Carrying a lower bound's operators from one geometry to the next: one N–N σ bond and two lone pairs of hydrazine with its N1–N2 bond stretched to 3.00 Å

Hydrazine (H₄N₂, SMILES NN, with its heavy atoms numbered from the left), with its N1–N2 bond stretched from 1.43 to 3.00 Å. We keep 6 electrons in 4 atom-centred combinations of RHF/cc-pVDZ orbitals, and freeze the other 12. They are 1 = p(N1→N2), 2 = p(N2→N1), 3 = sp(N1), 4 = sp(N2).

Let a_p and b_p remove an up and a down electron from orbital p, and E_pq = a_p†a_q + b_p†b_q. Then H = Σ h_pq E_pq + ½ Σ (pq|rs) (E_pq E_rs − δ_qr E_ps) is defined by these rounded integrals, with h_pq = h_qp and (pq|rs) = (qp|rs) = (rs|pq). Any others are set to zero. That can drop small repulsion integrals, apart from their mean field, which we add to h. With that and the rounding, this H is only a model of the active space. Energies are in millihartree.
h11 = −2191, h22 = −2191, h33 = −2450, h44 = −2450, h12 = 42, h13 = −83, h24 = −83, h34 = −2
(11|11) = 657, (11|22) = 207, (11|33) = 610, (11|44) = 196, (22|22) = 657, (22|33) = 196, (22|44) = 610, (33|33) = 770, (33|44) = 187, (44|44) = 770
(12|12) = 4, (13|13) = 75, (24|24) = 75
(11|12) = −18, (11|13) = 13, (11|14) = −3, (11|23) = −2, (11|24) = 20, (22|12) = −18, (22|13) = 20, (22|14) = −2, (22|23) = −3, (22|24) = 13, (33|12) = −19, (33|13) = −2, (33|14) = −2, (33|23) = −3, (33|24) = 18, (33|34) = −2, (44|12) = −19, (44|13) = 18, (44|14) = −3, (44|23) = −2, (44|24) = −2, (44|34) = −2
(13|23) = −4, (13|24) = 4, (14|24) = −4

E₀ is the lowest energy of this finite-basis H for 6 electrons with total spin 0. ⟨H⟩ is linear in the moments γ_pq = ⟨E_pq⟩ and Γ(pq|rs) = ⟨E_pq E_rs⟩ − δ_qr γ_ps, the spin-free one- and two-electron reduced density matrices (RDMs). As H is real, we can take the state to be real, with γ_pq = γ_qp and Γ(pq|rs) = Γ(rs|pq) = Γ(qp|sr). Minimizing ⟨H⟩ over all values of the moments that meet a chosen set of necessary conditions is a semidefinite program, and gives a lower bound (the variational 2-RDM method, or bootstrap).

Our operators are the excitations E_pq, the triplet excitations M_pq = √6 b_p†a_q, the singlet pairs S_pq = b_q a_p + b_p a_q, the triplet pairs T_pq = √6 a_q a_p, the hole pairs S† and T†, and c_p = √2 a_p and c†. The square roots only clear fractions. Averaging a state over all directions of its spin leaves γ and Γ unchanged, so we always do so, for trial states too. Then γ and Γ determine the averages of our operators' products. Normal ordering gives
⟨M_pq†M_rs⟩ = 3δ_pr γ_qs − Γ(qp|rs) − 2Γ(qs|rp)
⟨S_pq†S_rs⟩ = Γ(pr|qs) + Γ(ps|qr)
For holes, add 2δ_pq w_rs + 2δ_rs w_pq − δ_ps w_rq − δ_rq w_ps to each Γ(pq|rs), where w = δ − γ.

The N-representability conditions that we impose are:
- Sum rules, two for the number of electrons and one for the total spin: Σ γ_pp = 6, Σ_r Γ(pq|rr) = 5γ_pq and Σ_r Γ(pr|rq) = −γ_pq.
- Box bounds: 0 ≤ γ_pp ≤ 2, 0 ≤ Γ(pp|qq) ≤ 4, and any other γ is within ±1 and Γ within ±2.
- ⟨A†A⟩ ≥ 0 for each single operator A above.
- The square O†O has ⟨O†O⟩ ≥ 0 for every real combination O of the operators in a chosen basis, so that their moment matrix ⟨A†B⟩ is positive semidefinite. It has a block for each type of operator, and the constant 1 counts as type E. Complete blocks give the P (S, T), Q (S†, T†) and G (E, M) conditions. With only two holes, Q alone would already be exact.

This H is small enough to diagonalize, so we do that first. To make a trial state, we take the main kets of the exact lowest state, and optimize and round their amplitudes. This trial state, which we don't normalize, gives an upper bound. In its kets, pq creates the singlet pair a_p†b_q† + a_q†b_p†, and pp creates a_p†b_p†.
ψ = 200|12 33 44⟩ + 38|11 33 44⟩ + 38|22 33 44⟩ − 14|11 23 44⟩ − 14|14 22 33⟩ − 5|11 22 33⟩ − 5|11 22 44⟩ − 2|11 24 33⟩ − 2|13 22 44⟩
Its energy is U ≈ −8628.274, and its correlation energy, counted from the determinant of its most occupied natural orbitals, is 157. The orbitals hold 1.01, 1.01, 1.99 and 1.99 electrons. By the gap we mean U minus the lower bound, and by a gain or loss a rise or fall of the lower bound. We also solve with complete blocks beforehand, and use that bound and E₀ to judge our progress and decide when to stop.

We start with an empty basis. The bound is then −9353.

At each step we look for single operators or small groups that would rule out the current minimizer, and shortlist them, mainly by cheap estimates that use ψ. We try each candidate by solving again, and keep the one that raises the bound most per operator. Those that we show or work through are picked afterwards: the winner, and a sample that favours large gains and violations. Choices are made before rounding, and ties or very near ties are broken arbitrarily. Gains, losses and computed bounds follow from the rounded gaps, so a very small gain or loss shows as zero. Moments, matrix entries, weights and other diagnostics are each rounded from unrounded values, so they can disagree in the last digits, or show as zero when small. Numbers are computed in floating point unless they are called proved. Proved bounds are rounded outwards, and the windows between them come from the printed numbers, as do percentages. By the minimizer we mean the optimal moments, taken near their analytic centre if they aren't unique.

The dual solution is a certificate: it writes ⟨H⟩ as the bound plus nonnegative terms, such as weighted squares. A term's slack is its value in ψ, so the slacks add up to the gap and show where the bound, or ψ, falls short. In a tight certificate, an operator's square can therefore have a large weight only if the operator nearly annihilates ψ. A certificate's split into squares isn't unique, so squares that we quote in different places can come from different splits.

Step 1. The gap is 725. We try 22 candidates, and show 13.
(a) The minimizer has Γ(24|44) = 2 (0.07 in ψ; coefficient −4 in ⟨H⟩, counting every term with this moment) and Γ(14|24) = 2 (0.02 in ψ; coefficient −8 in ⟨H⟩). For A = M44, B = M42, C = M14 and D = M13,
⟨A†A⟩ = 3γ44 − 3Γ(44|44) = 0
⟨A†B⟩ = 3γ24 − 3Γ(24|44) = −6, ⟨B†B⟩ = 3γ22 − 2Γ(22|44) − Γ(24|42) = 0
⟨A†C⟩ = −3Γ(14|44) = −4.5, ⟨B†C⟩ = −3Γ(14|24) = −6, ⟨C†C⟩ = 3γ44 − 2Γ(11|44) − Γ(14|41) = 3
⟨A†D⟩ = −Γ(13|44) − 2Γ(14|43) = 6, ⟨B†D⟩ = −Γ(13|24) − 2Γ(14|23) = 2, ⟨C†D⟩ = 3γ34 − 2Γ(11|34) − Γ(13|41) = 3.96, ⟨D†D⟩ = 3γ33 − 2Γ(11|33) − Γ(13|31) = 3
So O = A + 0.9B + 0.8C − 0.7D has ⟨O†O⟩ = −39, against 3.3 in ψ.
Adding M13, M14, M42 and M44 would constrain Γ(24|44), Γ(13|24), Γ(14|24), Γ(13|41) and 2 more, whose box-bound terms have slack 62 + 16 + 16 + 8 + 16 = 118. They gain 98.
(b) The minimizer has Γ(13|13) = −2 (0.00 in ψ; coefficient 75 in ⟨H⟩), γ11 = 1, γ33 = 2, Γ(11|11) = 0 and Γ(33|33) = 2. For O = S11† + S33†,
⟨O†O⟩ = [4 − 4γ11 + 2Γ(11|11)] + [4 − 4γ33 + 2Γ(33|33)] + 4Γ(13|13) = 0.00 + 0.00 − 8.00 = −8.00, against 0.05 in ψ.
Adding S11† and S33† would constrain Γ(13|13), whose box-bound term has slack 150. They gain 150.
(c) The minimizer has Γ(14|43) = −2 (−0.07 in ψ; coefficient 0 in ⟨H⟩), Γ(13|44) = −2 (0.13 in ψ; coefficient 36 in ⟨H⟩), γ44 = 2, Γ(11|33) = 2, Γ(13|31) = −1 and Γ(44|44) = 2. For O = M31 − M44,
⟨O†O⟩ = [3γ11 − 2Γ(11|33) − Γ(13|31)] + [3γ44 − 3Γ(44|44)] + 2[Γ(13|44) + 2Γ(14|43)] = 0.00 + 0.00 − 12.00 = −12.00, against less than 0.1 in ψ.
Adding M31 and M44 would constrain Γ(14|43) and Γ(13|44), whose box-bound terms have slack 8 + 8 = 16. They gain 18. The new minimizer satisfies this square mainly by moving Γ(14|43) from −2 to 1.
Gains from other candidates: E13, E24, E31 and E42 → 316; E13 and E31 → 142; E13, E31 and E42 → 174; M13 and M31 → 142; M14, M42 and M44 → 80; M24 and M42 → 142; M42 and M44 → 62; S11 and S33 → 122; S13† and S33† → 62; S22† and S44† → 150.
We keep E13, E24, E31 and E42.

In tables, O combines the new operators, and perhaps some already in the basis, so that its square has a negative average at the minimizer.

Step 2. The gap is 409. We try 23 candidates, and show 9.
Terms with most slack, taking at most one from each block: 32(2 − Γ(13|33)) has 62; 32(2 − Γ(24|44)) has 62; 48(1 − γ12) has 31.
The off-diagonal moments that lower the minimizer's energy most, relative to ψ, are Γ(11|24) = −2 (0.06 in ψ; coefficient 40 in ⟨H⟩), Γ(13|22) = −2 (0.06 in ψ; coefficient 40 in ⟨H⟩) and Γ(13|44) = −2 (0.13 in ψ; coefficient 36 in ⟨H⟩).
add | O | ⟨O†O⟩ | in ψ | gain
E22 | E22 + 0.9 E31 − 0.9 E42 | −6.0 | 1.0 | 30
E33, E44 | E31 − 0.7 E33 + 0.7 E44 | −5.5 | 0.01 | 156
E34 | E34 + 0.8 E24 | −2.5 | 0.64 | 6
E43 | E43 + 0.8 E13 | −2.5 | 0.64 | 6
E44 | E31 − E42 + 0.8 E44 | −3.8 | 2.6 | 68
M14, M42, M44 | M42 + 0.9 M44 + 0.8 M14 | −25 | 1.8 | 77
M23, M31, M33 | M31 + 0.9 M33 + 0.8 M23 | −25 | 1.8 | 77
M31, M33 | M31 + M33 | −12 | <0.1 | 60
S13†, S33† | S13† − S33† | −8.0 | <0.01 | 62
We keep E33 and E44.

Steps 3 to 12, showing only what we keep:
step | gap | add | O | ⟨O†O⟩ | in ψ | gain
3 | 253.0 | E11, E22, E32 | E42 − 0.7 E22 + 0.7 E32 + 0.4 E11 | −7.9 | 0.09 | 98.1
4 | 154.9 | E41 | E31 + E41 | −3.8 | 0.02 | 40.5
5 | 114.4 | E12, E21 | E12 + E21 − 0.7 E33 | −4.4 | 3.9 | 67.5
6 | 46.9 | E34 | E31 + E34 | −1.2 | 0.01 | 9.9
7 | 37.0 | S11†, S22† | S11† + S22† | −5.3 | 0.28 | 14.5
8 | 22.49 | S33† | S33† + 0.9 S11† | −0.79 | 0.041 | 9.33
9 | 13.16 | S44† | S44† + 0.9 S22† | −0.74 | 0.041 | 9.18
10 | 3.98 | S12† | S22† + 0.9 S11† + 0.4 S12† | −0.30 | 0.003 | 2.45
11 | 1.526 | E14 | E34 + 0.4 E14 | −0.22 | 0.11 | 0.959
12 | 0.567 | E23 | E31 + 0.5 E22 − 0.3 E33 − 0.07 E23 + 0.05 E12 | −0.0034 | 0.0050 | 0.243

With 20 operators added, the gap is 0.324. We stop here, and accept this gap against the 0.014 that complete blocks would leave. We try removing each operator in turn, but drop none.

The sum-of-squares certificate for the conditions that we chose, rounded to rational numbers and verified in exact arithmetic, proves E₀ ≥ −8628.599. These are some of its main squares:
weight | operator | slack
79 | E22 − 0.92 E11 − 0.42 E33 + 0.38 E44 + … | 0.041
41 | E34 + 0.08 E14 + 0.05 E24 + … | 0.049
39 | S22† + 0.2 S12† + 0.06 S11† | <0.0001
38 | S11† + 0.19 S12† | 0.001
To see why E22 and E11 go together, note that E22|12 33 44⟩ = E11|12 33 44⟩. So this ket of ψ is annihilated by E22 − E11. Its square averages to 0.15 in ψ, against 1.1 for E22 alone.
Note that E34|11 23 44⟩ = E14|12 33 44⟩. These kets have amplitudes −14 and 200 in ψ, so they cancel in E34 + 0.07 E14. Its square averages to 0.0011 in ψ, against 0.0054 for E34 alone.
Note that S22†|11 33 44⟩ = −S12†|12 33 44⟩. These kets have amplitudes 38 and 200 in ψ, so they cancel in S22† + 0.19 S12†. Its square averages to 0 in ψ, against 0.069 for S22† alone.

With the trial state, we have proved −8628.599 ≤ E₀ ≤ −8628.274, a window of 0.325, or 0.21% of ψ's correlation energy. Our earlier diagonalization gave E₀ ≈ −8628.288, so the lower bound is off by 0.311 and the upper by 0.014.

The next geometry: one N–N σ bond and two lone pairs of hydrazine with its N1–N2 bond stretched to 2.45 Å. We number each geometry's orbitals to match the last as well as we can, by their names, integrals and mean-field density, and carry each operator over by those numbers. H now has these integrals:
h11 = −2357, h22 = −2357, h33 = −2524, h44 = −2524, h12 = 4, h13 = −129, h14 = −11, h23 = −11, h24 = −129, h34 = −5
(11|11) = 680, (11|22) = 271, (11|33) = 611, (11|44) = 238, (22|22) = 680, (22|33) = 238, (22|44) = 611, (33|33) = 766, (33|44) = 214, (44|44) = 766
(12|12) = 7, (13|13) = 69, (24|24) = 69
(11|12) = −18, (11|13) = 25, (11|14) = −5, (11|24) = 28, (22|12) = −18, (22|13) = 28, (22|23) = −5, (22|24) = 25, (33|12) = −20, (33|13) = 3, (33|14) = −4, (33|24) = 22, (33|34) = −2, (44|12) = −20, (44|13) = 22, (44|23) = −4, (44|24) = 3, (44|34) = −2
(12|13) = 3, (12|24) = 3, (13|23) = −4, (13|24) = 5, (14|24) = −4

As before, we first diagonalize H, solve with complete blocks, and make a trial state:
ψ = 50|12 33 44⟩ + 18|11 33 44⟩ + 18|22 33 44⟩ − 4|11 23 44⟩ − 4|14 22 33⟩ − 2|11 22 33⟩ − 2|11 22 44⟩ − |11 24 33⟩ − |13 22 44⟩
Its energy is U ≈ −8953.687, and its correlation energy, counted from the determinant of its most occupied natural orbitals, is 101. The orbitals hold 1.01, 1.01, 1.99 and 1.99 electrons.

With the same 20 operators, the bound is −8954.326 and the gap is 0.639. This is what removing some of them would lose, for the last H and for this one:
operator | loss before | loss now
E14 | 0.686 | 2.066
E22 | 27.38 | 40.5
E23 | 0.243 | 1.208
E32 | 2.90 | 6.91
E41 | 2.80 | 5.97
E42 | 12.23 | 16.62
E44 | 39.7 | 28.63
S12† | 1.008 | 10.05
S22† | 22.45 | 30.2
S44† | 8.79 | 8.93

If a square averages to −v at the minimizer, forcing it up to zero should raise the bound by about kv²/2, where k is its stiffness. A new operator often gains more than that, since it allows other squares too. One extra solve gives the stiffness of every square: 1/k = gᵀ(∇²Φ)⁻¹g, where g is the gradient of that average with respect to the independent moments, and Φ = −μ Σ log det is the interior-point solver's barrier, summed over the blocks and scalar inequalities, at the central path's point with μ = gap/200. These estimates can be a poor guide, so we leave them out at steps where box bounds account for much of the gap, and out of a step's table, or its set of worked examples, if that has an estimate far above the gap.

Step 1. The gap is 0.639. We try 22 candidates, and show 13.
Slack in each block or other part of the certificate, leaving out any that rounds to zero: single operators 0.16, E 0.45, S† 0.03.
Terms with most slack: the square of E22 + 0.99 E42 − 0.97 E34 − 0.91 E11 + … with weight 21 has 0.14; the square of S13† with weight 118 has 0.08.
(a) The minimizer has Γ(12|32) = −0.019 (0.006 in ψ; coefficient 0 in ⟨H⟩). For A = S13†, B = S22† and C = S12†,
⟨A†A⟩ = 2 − γ11 − γ33 + Γ(11|33) + Γ(13|31) = 0
⟨A†B⟩ = 2Γ(12|32) = −0.039, ⟨B†B⟩ = 4 − 4γ22 + 2Γ(22|22) = 0.22
⟨A†C⟩ = −γ23 + Γ(11|23) + Γ(12|31) = −0.04, ⟨B†C⟩ = −2γ12 + 2Γ(12|22) = −0.62, ⟨C†C⟩ = 2 − γ11 − γ22 + Γ(11|22) + Γ(12|21) = 1.74
So O = A + 0.9B + 0.3C has ⟨O†O⟩ = −0.094, against 0.0034 in ψ.
Adding S13† would give the enlarged matrix the lowest eigenvalue −0.051, whose eigenvector's square has stiffness 44, which suggests a gain of 0.057. It gains 0.157.
(b) The minimizer has Γ(13|14) = 0.021 (0.000 in ψ; coefficient 0 in ⟨H⟩). For A = S34† and B = S11†,
⟨A†A⟩ = 2 − γ33 − γ44 + Γ(33|44) + Γ(34|43) = 0
⟨A†B⟩ = 2Γ(13|14) = 0.042, ⟨B†B⟩ = 4 − 4γ11 + 2Γ(11|11) = 0.22
So O = A − 0.2B has ⟨O†O⟩ = −0.0080, against 0.0091 in ψ.
Adding S34† would give eigenvalue −0.040 and stiffness 75, so we expect 0.060. It gains 0.091.
(c) The minimizer has Γ(12|14) = −0.017 (0.006 in ψ; coefficient 0 in ⟨H⟩). For A = S24†, B = S11† and C = S12†,
⟨A†A⟩ = 2 − γ22 − γ44 + Γ(22|44) + Γ(24|42) = 0
⟨A†B⟩ = 2Γ(12|14) = −0.035, ⟨B†B⟩ = 4 − 4γ11 + 2Γ(11|11) = 0.22
⟨A†C⟩ = −γ14 + Γ(12|24) + Γ(14|22) = −0.05, ⟨B†C⟩ = −2γ12 + 2Γ(11|12) = −0.62, ⟨C†C⟩ = 2 − γ11 − γ22 + Γ(11|22) + Γ(12|21) = 1.74
So O = A + 0.9B + 0.3C has ⟨O†O⟩ = −0.093, against 0.0034 in ψ.
Adding S24† would give eigenvalue −0.051 and stiffness 39, so we expect 0.051. It gains 0.149.
Gains from other candidates: E43 → 0.047; M12, M32 and M41 → 0.017; M32 and M44 → 0.008; M41 and M44 → 0.020; S14† → 0.082; S23† → 0.049; T12† and T34† → 0.013; T14† and T23† → 0.008; T23† and T34† → 0.026; T24† and T34† → 0.019.
We keep S13†, which puts a singlet pair into p(N1→N2) and sp(N1). Note that S13†|13 22 44⟩ = −S11†|22 33 44⟩. These kets have amplitudes −1 and 18 in ψ, so they cancel in S13† − 0.056 S11†. Its square averages to less than 0.0000001 in ψ, against 0.00070 for S13† alone. The new certificate has S13† in the square of S13† − 0.06 S33† − 0.03 S11† + 0.009 S12† + …, with weight 118, and its cross terms with S13† supply 2.2 of the coefficient 6 of Γ(12|31) in ⟨H⟩.

With 1 operator added, the gap is 0.482. We stop here, and accept this gap against the 0.032 that complete blocks would leave. We try removing each operator in turn, but drop none.

The sum-of-squares certificate for the conditions that we chose, rounded to rational numbers and verified in exact arithmetic, proves E₀ ≥ −8954.169. These are some of its main squares:
weight | operator | slack
136 | E42 + 0.23 E41 − 0.11 E44 + 0.08 E22 + … | 0.094
92 | E31 + 0.35 E32 + 0.11 E11 + 0.08 E34 + … | 0.045
66 | E22 − 0.92 E11 − 0.51 E33 + 0.47 E44 + … | 0.088
46 | S22† + 0.39 S12† + 0.12 S11† | 0.004
Since E42 puts an electron into the nearly full sp(N2), it nearly annihilates ψ, and its square averages to only 0.0077 there.

With the trial state, we have proved −8954.169 ≤ E₀ ≤ −8953.686, a window of 0.483, or 0.48% of ψ's correlation energy. Our earlier diagonalization gave E₀ ≈ −8953.719, so the lower bound is off by 0.450 and the upper by 0.033.

The next geometry: one N–N σ bond and two lone pairs of hydrazine with its N1–N2 bond stretched to 2.05 Å. H now has these integrals:
h11 = −2545, h22 = −2545, h33 = −2587, h44 = −2587, h12 = −67, h13 = −164, h14 = −23, h23 = −23, h24 = −164, h34 = −6
(11|11) = 726, (11|22) = 338, (11|33) = 618, (11|44) = 278, (22|22) = 726, (22|33) = 278, (22|44) = 618, (33|33) = 757, (33|44) = 239, (44|44) = 757
(12|12) = 9, (13|13) = 63, (14|14) = 2, (23|23) = 2, (24|24) = 63
(11|12) = −15, (11|13) = 34, (11|14) = −8, (11|23) = 2, (11|24) = 32, (22|12) = −15, (22|13) = 32, (22|14) = 2, (22|23) = −8, (22|24) = 34, (33|12) = −20, (33|13) = 12, (33|14) = −7, (33|23) = 3, (33|24) = 24, (33|34) = −3, (44|12) = −20, (44|13) = 24, (44|14) = 3, (44|23) = −7, (44|24) = 12, (44|34) = −3
(12|13) = 4, (12|24) = 4, (13|23) = −4, (13|24) = 5, (14|24) = −4

As before, we first diagonalize H, solve with complete blocks, and make a trial state:
ψ = 100|12 33 44⟩ + 54|11 33 44⟩ + 54|22 33 44⟩ − 5|11 22 33⟩ − 5|11 22 44⟩ − 5|11 23 44⟩ − 5|14 22 33⟩ − 3|11 24 33⟩ − 3|13 22 44⟩
Its energy is U ≈ −9341.043, and its correlation energy, counted from the determinant of its most occupied natural orbitals, is 60. The orbitals hold 1.00, 1.00, 2.00 and 2.00 electrons.

With the same 21 operators, the bound is −9341.747 and the gap is 0.704. This is what removing some of them would lose, for the last H and for this one:
operator | loss before | loss now
E12 | 10.22 | 16.79
E13 | 0.180 | 0.244
E21 | 8.03 | 14.83
E32 | 6.13 | 8.61
S11† | 30.1 | 30.0
S22† | 30.3 | 30.3
S33† | 9.08 | 8.49

Step 1. The gap is 0.704. We try 22 candidates, and show 9.
Terms with most slack: the square of E11 − 0.88 E22 − 0.71 E44 + 0.67 E33 + … with weight 42 has 0.24; the square of S24† with weight 62 has 0.09.
add | lowest eigenvector of the enlarged matrix | eigenvalue −v | eigenvector's square in ψ | k | kv²/2 | gain
E43 | 0.7 E43 + 0.4 E41 + 0.4 E32 − 0.3 E31 + … | −0.016 | 0.0010 | 110 | 0.014 | 0.112
M11, M12, M41 | 0.7 M41 − 0.6 M12 + 0.3 M11 | −0.044 | 0.0039 | 110 | 0.11 | 0.126
M12, M22, M41 | 0.7 M41 − 0.6 M12 − 0.3 M22 | −0.036 | 0.010 | 120 | 0.078 | 0.088
S14† | 0.6 S14† − 0.5 S33† + 0.3 S44† + 0.3 S12† + … | −0.016 | <0.0001 | 54 | 0.007 | 0.197
S23† | 0.7 S23† + 0.6 S33† + 0.4 S11† + 0.2 S44† + … | −0.014 | 0.0005 | 1200 | 0.12 | 0.168
S24† | 0.7 S24† + 0.5 S11† + 0.4 S33† + 0.2 S12† + … | −0.039 | 0.0001 | 60 | 0.046 | 0.195
S34† | 0.7 S34† − 0.4 S11† − 0.4 S12† − 0.3 S22† + … | −0.031 | 0.0014 | 210 | 0.10 | 0.118
T12†, T13† | 0.7 T12† + 0.7 T13† | −0.0024 | 0 | 1400 | 0.004 | 0.004
T14†, T34† | 0.7 T14† − 0.7 T34† | −0.013 | 0 | 770 | 0.065 | 0.075
We keep S14†, which puts a singlet pair into p(N1→N2) and sp(N2). Since S14† puts an electron into the nearly full sp(N2), it nearly annihilates ψ, and its square averages to only 0.0038 there. The new certificate has S14† in the square of S44† + 0.7 S11† + 0.48 S14† + 0.45 S12† + …, with weight 23, and its cross terms with S14† supply 10 of the coefficient 64 of Γ(11|24) in ⟨H⟩.

With 1 operator added, the gap is 0.507. We stop here, and accept this gap against the 0.014 that complete blocks would leave. We try removing each operator in turn, but drop none.

The sum-of-squares certificate for the conditions that we chose, rounded to rational numbers and verified in exact arithmetic, proves E₀ ≥ −9341.551. These are some of its main squares:
weight | operator | slack
198 | E42 + 0.17 E41 + 0.09 E12 + 0.08 E22 + … | 0.04
106 | E31 + 0.33 E32 + 0.14 E34 − 0.09 E23 + … | 0.05
100 | E11 − 0.94 E22 − 0.54 E12 + 0.52 E21 + … | 0.12
24 | S11† + 0.9 S12† + 0.64 S22† + 0.31 S14† | 0.001
Note that E11|11 33 44⟩ = E12|12 33 44⟩. These kets have amplitudes 54 and 100 in ψ, so they cancel in E11 − 0.54 E12. Its square averages to 0.41 in ψ, against 1.2 for E11 alone.

With the trial state, we have proved −9341.551 ≤ E₀ ≤ −9341.043, a window of 0.508, or 0.85% of ψ's correlation energy. Our earlier diagonalization gave E₀ ≈ −9341.057, so the lower bound is off by 0.494 and the upper by 0.014.

Here is a summary, with the gap that each H has if we give it the final basis, or complete blocks:
N1–N2 in Å | gap at first | added | dropped | kept | gap then | with the final basis | with complete blocks
3 | 725 | 20 | 0 | 20 | 0.324 | 0.200 | 0.014
2.45 | 0.639 | 1 | 0 | 21 | 0.482 | 0.401 | 0.032
2.05 | 0.704 | 1 | 0 | 22 | 0.507 | 0.507 | 0.014